Which excitation classes a density-matrix bound needs: malonaldehyde enol (C₃H₄O₂) with C1–C2 at 2.3 Å, (10e, 9o)

The model geometry is planar Cs, with these bond lengths in Å: C1–O1 1.31; C1–C2 1.36; C2–C3 1.43; C3–O2 1.23; O1–H1 1.00; C1–H2 1.09; C2–H3 1.07; C3–H4 1.10. Angles: O1–C1–C2 124°, C3–C2–C1 120°, O2–C3–C2 124°, H2–C1–C2 122°, H3–C2–C1 121°, H1–O1–C1 107°, H4–C3–C2 116°. Dihedrals: O1–C1–C2–C3 0°, O2–C3–C2–C1 0°, H1–O1–C1–C2 0°. From there C1–C2 is set to 2.3 Å, the pieces moving rigidly. H is the Coulomb Hamiltonian of 10 electrons in the 9 natural orbitals of a ¹A′ CASSCF/6-31G solution, with 14 inner orbitals (14 a′) kept full. This finite model is defined by its integrals in double precision, and its lower bounds say nothing about the continuum.

Orbitals (Cs labels; main atomic weights):
1 (a″): π(C1–O1); O1 2p 88%, C1 2p 12%
2 (a′): σ(O1–H1); O1 2p 65%, H1 1s 29%
3 (a″): π(C3–O2); O2 2p 50%, C3 2p 42%
4 (a′): σ(C1–C2); C2 2p 38%, C1 2p 34%
5 (a″): π(C1–C2); C2 2p 46%, C1 2p 36%
6 (a″): π*(C1–O1, C1–C2); C1 2p 51%, C2 2p 30%
7 (a′): σ*(C1–C2); C2 2p 36%, C1 2p 29%, C1 2s 16%
8 (a″): π*(C2–C3, C3–O2); C3 2p 55%, O2 2p 28%
9 (a′): σ*(O1–H1); H1 1s 62%, O1 2p 24%

The determinant Φ with occupations |222220000⟩ lies at −265.1901 hartree. E is H's lowest singlet eigenvalue, in millihartree (mEh) from there, and −E will be called the correlation energy. If operators are sorted by whether each index is filled or empty in Φ, which classes tighten the lower bound?

Energy bounds are rounded outwards (lower ones down, upper ones up). The gaps and percentages that follow come from the printed numbers.

⟨H⟩ is linear in the one- and two-electron density matrices (the moments), so its minimum under conditions that every state obeys is a lower bound, here certified in interval arithmetic. The minimizing moments are called the optimum. With annihilators a, occupations n = a†a and their total N, ⟨B†B⟩ ≥ 0 for any linear combination B of monomials aa (D), a†a† (Q) or a†a (G). For aaa (T1) or a†aa (T2), the three-electron terms cancel in ⟨B†B + BB†⟩ ≥ 0. The moments are spin-invariant, and obey the sum rules ⟨X(N − 10)⟩ = ⟨XS_z⟩ = 0 for X = 1 or a†a.

Full CI (2,676 ¹A′ functions) gives a state Ψ with the leading weights |222220000⟩ 0.640, |222202000⟩ 0.158, |222111100⟩ 0.058, |222020200⟩ 0.039, |222002200⟩ 0.022, |221211010⟩ 0.021 and occupations 1.995, 1.975, 1.909, 1.795, 1.519, 0.484, 0.208, 0.089, 0.025. Ψ proves E ≤ −233.632 and is numerically exact, so a lower bound's gap to that is its own slack. DQG gives E ≥ −253.8 in 0.5 s, a gap of 20.168 mEh, or 8.6% of the correlation energy.

Write o for an annihilator on the filled orbitals 1, 2, 3, 4 and 5, and v for one on the empty 6, 7, 8 and 9. The column Φ has ⟨B†B⟩, or ⟨B†B + BB†⟩, in Φ for a monomial B on distinct spin orbitals. Moments are uncertified. Barring one class of monomials from the B of DQG gives:
class | monomials | Φ | E ≥ without it | factor on the gap
oo (D) | C(10,2) = 45 | 1 | −261.1 | ×1.36
ov (D) | 10×8 = 80 | 0 | −259.5 | ×1.28
vv (D) | C(8,2) = 28 | 0 | −262.1 | ×1.41
o†o† (Q) | C(10,2) = 45 | 0 | −275.5 | ×2.08
o†v† (Q) | 10×8 = 80 | 0 | −271.6 | ×1.88
v†v† (Q) | C(8,2) = 28 | 1 | −263.2 | ×1.47
o†o (G) | 10×10 = 100 | 0 | −1148 | ×45.3
o†v (G) | 10×8 = 80 | 0 | −800 | ×28.1
v†o (G) | 8×10 = 80 | 1 | −742 | ×25.2
v†v (G) | 8×8 = 64 | 0 | −1029 | ×39.4

Without vv, the optimum violates D, for example on orbitals 5 [π(C1–C2)], 6 [π*(C1–O1, C1–C2)] and 7 [σ*(C1–C2)]. Take B₁ = a₅↓a₅↑, B₂ = a₆↓a₆↑ and B₃ = a₇↓a₇↑.
rounded mean of | Ψ | optimum
B₁†B₁ = n₅↑n₅↓ | 0.713 | 0.660
B₂†B₂ = n₆↑n₆↓ | 0.195 | 0.165
B₃†B₃ = n₇↑n₇↓ | 0.069 | 0.076
B₁†B₂ = a†₅↑a†₅↓a₆↓a₆↑ | −0.360 | −0.314
B₁†B₃ = a†₅↑a†₅↓a₇↓a₇↑ | −0.037 | −0.100
B₂†B₃ = a†₆↑a†₆↓a₇↓a₇↑ | 0.020 | −0.041
For B = B₁ + 2B₂ + 2B₃, the last column gives ⟨B†B⟩ = 0.660 + 4×0.165 + 4×0.076 − 4×0.314 − 4×0.100 − 8×0.041 = −0.360, against 0.341 in Ψ.

Without o†o†, the optimum violates Q, for example on orbitals 1 [π(C1–O1)], 5 [π(C1–C2)] and 6 [π*(C1–O1, C1–C2)]. Take B₁ = a†₅↑a†₆↓ and B₂ = a†₁↑a†₁↓.
rounded mean of | Ψ | optimum
B₁†B₁ = (1−n₅↑)(1−n₆↓) = 1 − n₅↑ − n₆↓ + n₅↑n₆↓ | 0.024 | 0.068
B₂†B₂ = (1−n₁↑)(1−n₁↓) = 1 − n₁↑ − n₁↓ + n₁↑n₁↓ | 0.001 | −0.002
B₁†B₂ = a₆↓a₅↑a†₁↑a†₁↓ = a†₁↑a†₁↓a₆↓a₅↑ | 0.000 | −0.044
The last column's −0.002 for B₂ is already impossible, and the cross term makes it worse. For B = B₁ + 2B₂, ⟨B†B⟩ = 0.068 − 4×0.002 − 4×0.044 = −0.116, against 0.028 in Ψ.

Without o†o, the optimum violates G, for example on orbitals 3 [π(C3–O2)], 5 [π(C1–C2)] and 6 [π*(C1–O1, C1–C2)]. Take B₁ = a†₅↑a₃↓ and B₂ = a†₆↑a₃↓.
rounded mean of | Ψ | optimum
B₁†B₁ = n₃↓(1−n₅↑) = n₃↓ − n₃↓n₅↑ | 0.221 | 0.089
B₂†B₂ = n₃↓(1−n₆↑) = n₃↓ − n₃↓n₆↑ | 0.726 | 0.004
B₁†B₂ = −n₃↓a†₆↑a₅↑ | −0.001 | −0.422
In the last column the cross term's size exceeds the Cauchy–Schwarz limit √(0.089×0.004) = 0.019. For B = B₁ + B₂, ⟨B†B⟩ = 0.089 + 0.004 − 2×0.422 = −0.751, against 0.945 in Ψ.

Now add one three-index class to DQG. An eigenvalue is the least value of a condition's mean square over B with coefficients of norm 1, here at the DQG optimum (– if above −10⁻⁵).
class | monomials | Φ | eigenvalue | E ≥ | gap closed
ooo (T1) | C(10,3) = 120 | 1 | – | −253.8 | 0%
oov (T1) | C(10,2)×8 = 360 | 0 | −0.014 | −251.18 | 13%
ovv (T1) | 10×C(8,2) = 280 | 0 | −0.013 | −251.56 | 11%
vvv (T1) | C(8,3) = 56 | 1 | – | −253.8 | 0%
o†oo (T2) | 10×C(10,2) = 450 | 0 | −0.011 | −253.47 | 1.6%
o†ov (T2) | 10×10×8 = 800 | 0 | −0.015 | −251.16 | 13%
o†vv (T2) | 10×C(8,2) = 280 | 1 | – | −253.8 | 0%
v†oo (T2) | 8×C(10,2) = 360 | 1 | – | −253.8 | 0%
v†ov (T2) | 8×10×8 = 640 | 0 | −0.014 | −251.49 | 11%
v†vv (T2) | 8×C(8,2) = 224 | 0 | −0.0067 | −253.7 | 0.5%

Within o†ov, the DQG optimum violates T2, for example on orbitals 4 [σ(C1–C2)], 5 [π(C1–C2)], 6 [π*(C1–O1, C1–C2)] and 7 [σ*(C1–C2)]. Take B₁ = a†₅↓a₆↑a₄↑ and B₂ = a†₄↓a₇↑a₄↑ (braces are anticommutators).
rounded mean of | Ψ | DQG
{B₁†, B₁} = n₄↑(1−n₅↓)n₆↑ + (1−n₄↑)n₅↓(1−n₆↑) = n₅↓ − n₄↑n₅↓ + n₄↑n₆↑ − n₅↓n₆↑ | 0.217 | 0.198
{B₂†, B₂} = n₄↑(1−n₄↓)n₇↑ + (1−n₄↑)n₄↓(1−n₇↑) | 0.034 | 0.018
{B₁†, B₂} = −[n₄↑ + (1−n₄↑)]a†₄↓a†₆↑a₇↑a₅↓ = −a†₄↓a†₆↑a₇↑a₅↓ | 0.079 | 0.078
In the last column the cross term's size exceeds the Cauchy–Schwarz limit √(0.198×0.018) = 0.060. For B = B₁ − 2B₂, ⟨B†B + BB†⟩ = 0.198 + 4×0.018 − 4×0.078 = −0.042, against 0.037 in Ψ. Alone, this 2×2 block gives E ≥ −253.21, closing 2.9% of the gap.

Two classes in the same B also bring their cross terms. The best six of the 21 pairs within T1 or T2:
pair | their separate shares | E ≥ | gap closed
oov with ovv | 13% and 11% | −244.88 | 44%
o†ov with v†ov | 13% and 11% | −246.73 | 35%
o†oo with v†ov | 1.6% and 11% | −248.68 | 25%
o†ov with v†vv | 13% and 0.5% | −249.21 | 23%
ooo with ovv | 0% and 11% | −250.01 | 19%
o†oo with o†ov | 1.6% and 13% | −250.05 | 19%

Across oov and ovv, the DQG optimum violates T1, for example on orbitals 4 [σ(C1–C2)], 5 [π(C1–C2)], 6 [π*(C1–O1, C1–C2)] and 7 [σ*(C1–C2)]. Take B₁ = a₆↓a₅↑a₄↑ and B₂ = a₇↓a₇↑a₄↑.
rounded mean of | Ψ | DQG
{B₁†, B₁} = n₄↑n₅↑n₆↓ + (1−n₄↑)(1−n₅↑)(1−n₆↓) = 1 − n₄↑ − n₅↑ − n₆↓ + n₄↑n₅↑ + n₄↑n₆↓ + n₅↑n₆↓ | 0.010 | 0.014
{B₂†, B₂} = n₄↑n₇↑n₇↓ + (1−n₄↑)(1−n₇↑)(1−n₇↓) | 0.003 | −0.001
{B₁†, B₂} = [n₄↑ + (1−n₄↑)]a†₅↑a†₆↓a₇↓a₇↑ = a†₅↑a†₆↓a₇↓a₇↑ | −0.001 | 0.010
The last column's −0.001 for B₂ is already impossible, and the cross term makes it worse. For B = B₁ − 2B₂, ⟨B†B + BB†⟩ = 0.014 − 4×0.001 − 4×0.010 = −0.030, against 0.026 in Ψ. Alone, this 2×2 block gains next to nothing.

Across o†ov and v†ov, the DQG optimum violates T2, for example on orbitals 3 [π(C3–O2)], 5 [π(C1–C2)], 6 [π*(C1–O1, C1–C2)] and 8 [π*(C2–C3, C3–O2)]. Take B₁ = a†₅↓a₈↓a₃↑ and B₂ = a†₆↓a₈↓a₃↑.
rounded mean of | Ψ | DQG
{B₁†, B₁} = n₃↑(1−n₅↓)n₈↓ + (1−n₃↑)n₅↓(1−n₈↓) = n₅↓ − n₃↑n₅↓ + n₃↑n₈↓ − n₅↓n₈↓ | 0.009 | 0.014
{B₂†, B₂} = n₃↑(1−n₆↓)n₈↓ + (1−n₃↑)n₆↓(1−n₈↓) | 0.011 | 0.000
{B₁†, B₂} = −[n₃↑n₈↓ − (1−n₃↑)(1−n₈↓)]a†₆↓a₅↓ = (1 − n₃↑ − n₈↓)a†₆↓a₅↓ | −0.001 | −0.010
In the last column B₂ has a mean square of about zero, which by Cauchy–Schwarz leaves no room for such a cross term. For B = B₁ + 2B₂, ⟨B†B + BB†⟩ = 0.014 + 4×0.000 − 4×0.010 = −0.026, against 0.049 in Ψ. Alone, this 2×2 block gains next to nothing.

From the best pair, classes are added according to the eigenvalue that they expose at the last optimum.
added | eigenvalue | spin-adapted operators | E ≥ | gap over −E | DQG gap closed | seconds
oov, ovv | −0.018 | 250 | −244.88 | 4.8% | 44% | 0.9
vvv | −0.012 | 274 | −242.67 | 3.9% | 55% | 0.9
ooo | −0.0048 | 324 | −240.92 | 3.1% | 64% | 1.0
o†ov | −0.00083 | 624 | −240.85 | 3.1% | 64% | 1.5
v†oo | −0.0017 | 764 | −240.62 | 3.0% | 65% | 2.0
v†vv | −0.0064 | 852 | −240.02 | 2.7% | 68% | 2.3
v†ov | −0.0033 | 1092 | −238.82 | 2.2% | 74% | 5.2
o†oo | −0.0016 | 1267 | −237.23 | 1.5% | 82% | 8.1
o†vv | −0.0011 | 1377 | −235.613 | 0.85% | 90% | 10

With 18% of the operators, oov and ovv bring 49% of what all of T1 and T2 bring.